A two-dimensional donor in a disc with a magnetic field and a Neumann wall: local-energy bounds

In effective atomic units, H = ½(−i∇ + A)² − 1/r acts in the 2D continuum region r < 3, with ∂ψ/∂r = 0 at r = 3. The vector potential A_φ = ½r describes a uniform field B = 1. States go as e^(imφ). Bound E, the second level with m = −1, from both sides. Levels are counted within that sector.

Bounds are rounded outwards (lower ones down, upper ones up). Gaps come from the printed numbers.

Here ½(m/r + A_φ)² = 0.5/r² − 0.5 + 0.125r².

Put r = 3x and write the radial function as r f(x). On 0 < x < 1,
  Hf = [−4x f″ − 12f′ − (24 + 36x − 81x³)f]/(72x).
The boundary condition is f′(1) = −f(1). Any such f with one simple node and a bounded local energy e = Hf/f is the second eigenfunction of H − e, with eigenvalue 0, so E lies between the extremes of e. The node is put at x = 3/5. For e to stay finite, f needs f′(0) = −2f(0) (the cusp) and f″(3/5) = −5f′(3/5).

The simplest choice is f = 2133 − 4266x − 2232x² + 7930x³ − 3725x⁴ = (3 − 5x)(711 − 237x − 1139x² + 745x³). Then e = (10780 − 11884x + 26905x² − 15339x³ − 30753x⁴ + 20115x⁵)/(17064 − 5688x − 27336x² + 17880x³), which is least at x = 1 and greatest near x = 0.76, so −11/120 ≤ E ≤ 1.13.

Degree 5 allows:
  f = (3 − 5x)(234 − 78x − 529x² + 566x³ − 165x⁴) = 702 − 1404x − 1197x² + 4343x³ − 3325x⁴ + 825x⁵,
  f′ = −1404 − 2394x + 13029x² − 13300x³ + 4125x⁴,
  f″ = −2394 + 26058x − 39900x² + 16500x³,
  72x·Hf = 46728x − 181308x² + 314922x³ − 305772x⁴ + 2943x⁵ + 322083x⁶ − 269325x⁷ + 66825x⁸,
  e = (5192 − 11492x + 15838x² − 7578x³ − 12303x⁴ + 15282x⁵ − 4455x⁶)/(5616 − 1872x − 12696x² + 13584x³ − 3960x⁴).
Expand both polynomials in x^j(1 − x)^(6 − j):
j | numerator | denominator | ratio
0 | 5192 | 5616 | 0.925
1 | 19660 | 31824 | 0.618
2 | 36258 | 62184 | 0.583
3 | 44694 | 56400 | 0.792
4 | 22951 | 26136 | 0.878
5 | 4986 | 6384 | 0.781
6 | 484 | 672 | 0.720
The denominators are positive, so f has no other zero and e is a weighted mean of the ratios. Rows 2 and 0 prove 0.583 ≤ E ≤ 0.925. Subdivision sharpens that to 0.680 ≤ E ≤ 0.925, with e least near x = 0.34.

The next level in the sector is Δ ≈ 2.26 higher. Polynomials that share a numerical solution's node, near x = 0.5929, are fitted to flatten e about its energy. Checked exactly, they give:
degree | lower | upper | gap/Δ | seconds
6 | 0.704 | 0.804 | 0.044 | 0.01
8 | 0.7348 | 0.7403 | 0.0024 | 0.02
10 | 0.73734 | 0.73753 | 8.4e-5 | 0.02
12 | 0.7374283 | 0.7374329 | 2.0e-6 | 0.04
15 | 0.737430593 | 0.737430615 | 9.7e-9 | 0.06

At E ≈ 0.7374 the eigenfunction's series begins 1 − 2x − 1.28x² + 3.48x³ + 1.16x⁴ − 3.57x⁵, and f/702 begins 1 − 2x − 1.71x² + 6.19x³ − 4.74x⁴ + 1.18x⁵. The printed f of degree 5 has ⟨r⟩ ≈ 1.838, against 1.874 for the eigenfunction (both uncertified). Its bounds are 0.11 Δ apart, while its mean energy is only 4.1e-4 Δ below E (from unrounded values). With the node held at 3/5, the fit of degree 15 gives only 0.684 ≤ E ≤ 0.779, a gap of 0.042 Δ.

Local-energy bounds on the lowest level at five values of m:
m | lower | upper
1 | 0.6936 | 0.6937
0 | −1.9554 | −1.9553
−1 | −0.3064 | −0.3063
−2 | −0.2312 | −0.2311
−3 | −0.1672 | −0.1671
So E lies above the lowest levels of m = 1, 0, −1, −2 and −3.